Rydberg blockade on a 10-site patch of the maple-leaf lattice, at detuning Δ = 1

10 atoms sit on a triangular grid of spacing 1 (dots are empty):
 1   2   .
   3   4   5
 6   7   8
   9   .   .
10   .   .
A radius of 1.9 blockades 26 pairs. No such pair may be doubly excited. In units of half the Rabi frequency, H = −Σ σˣᵢ − Δk on the allowed configurations, where k counts excited atoms and Δ = 1. Bound the lowest energy E₀.

Bounds, including those on Hψ/ψ, ⟨k⟩ and the cliques' levels, are rounded outwards (lower ones down, upper ones up). Widths come from the printed bounds.

Keeping the blockade only inside the cliques {1,2,3}, {4,5,7,8}, {6,9,10} enlarges the space, which can only lower the energy. Each clique is then a superatom whose drive grows as √size, with lowest level −(1 + √(1 + 4×4))/2 > −2.562 and −(1 + √(1 + 4×3))/2 > −2.303, so E₀ ≥ −2.562 − 2×2.303 = −7.168.

Off-diagonal elements are ≤ 0, so E₀ ≥ min Hψ/ψ for any ψ > 0 (Barta). The N(k) configurations with k excitations leave at most F(k) atoms free to be excited. Take ψ = 0.7ᵏ. Then Hψ/ψ (last column) is lowest for an excited set that leaves the most free:
k | N | such a set | its free atoms | F | −k/0.7 − k − 0.7F ≥
0 | 1 | {} | {1…10} | 10 | −7
1 | 10 | {10} | {1…5,7,8} | 7 | −7.33
2 | 19 | {1,10} | {5,7,8} | 3 | −6.96
3 | 7 | {1,5,9} | {} | 0 | −7.29
So this ψ gives E₀ ≥ −7.33. From above, ψ = 0.8ᵏ weights the rows by N×0.64ᵏ ≈ 1, 6.40, 7.78, 1.84. The unrounded weights give ⟨k⟩ ≥ 1.614, so E₀ ≤ −(1 + 2/0.8)⟨k⟩ ≤ −5.64.

Now let ψ be any function of k. Barta gives E₀ ≥ −7.14 if every ratio r(k) = ψ(k+1)/ψ(k) has F(k)r(k) ≤ 7.14 − k − k/r(k−1). Rounding each down:
  r(0) = 7.14/10 → 0.714
  r(1) = (7.14 − 1 − 1/0.714)/7 → 0.677
  r(2) = (7.14 − 2 − 2/0.677)/3 → 0.728
and finally 7.14 − 3 − 3/0.728 ≈ 0.019 ≥ 0. This is a tridiagonal eigenproblem with squared off-diagonals (k+1)F(k) = 10, 14, 9. Rayleigh's upper bound replaces F(k) by its mean (k+1)N(k+1)/N(k), giving 10, 2²×19/10 ≈ 7.60, 3²×7/19 ≈ 3.32.

Or each excited atom brings its own factor:
atoms | neighbours | factor | true occupation ≈
10 | 10: {6,9} | 0.87 | 0.54
1 | 1: {2,3,4,6} | 0.83 | 0.39
5 | 5: {2,4,7,8} | 0.83 | 0.26
2 | 2: {1,3,4,5,7} | 0.76 | 0.12
8 | 8: {3,4,5,7,9} | 0.76 | 0.22
9 | 9: {3,6,7,8,10} | 0.64 | 0.07
6 | 6: {1,3,4,7,9,10} | 0.76 | 0.04
3 | 3: {1,2,4,6,7,8,9} | 0.62 | 0.07
4 | 4: {1,2,3,5,6,7,8} | 0.29 | 0.02
7 | 7: {2…6,8,9} | 0.62 | 0.09
Of the 37 configurations, none is worse than the first of these three:
  {4,9} excited, none free: −2 − 1/0.29 − 1/0.64 ≥ −7.011
  none excited, all free: −2×0.83 − 3×0.76 − 2×0.62 − 0.29 − 0.64 − 0.87 ≥ −6.980
  {1,5,9} excited, none free: −3 − 2/0.83 − 1/0.64 ≥ −6.973
So E₀ ≥ −7.011, against −7.33 with one factor.

Barta's and Rayleigh's bounds, each optimized separately, with parameters counted after symmetry and widths relative to the 3.0265 that driving provably gains below −3:
  ψ(k), from the two tridiagonal eigenvalues (3 parameters): [−7.1347, −5.7420], 46%
  a factor per excited atom (10 parameters): [−6.9696, −5.9783], 33%
  × a function of k (12 parameters): [−6.5089, −5.9938], 17%
  × a factor per free atom (21 parameters): [−6.0965, −6.0248], 2.4%
  × pair factors at distance 2 in the blockade graph (31 parameters): [−6.0551, −6.0259], 0.96%
  eigenvector (all 37 configurations): [−6.0266, −6.0265]

Elsewhere ψ(k) gives [−2.15, −1.93] at Δ = −4, [−5.48, −4.38] at Δ = 0, [−9.16, −7.69] at Δ = 2 and [−60.45, −60.16] at Δ = 20. For large Δ the ends approach −3Δ − 9/Δ and −3Δ − 3.32/Δ.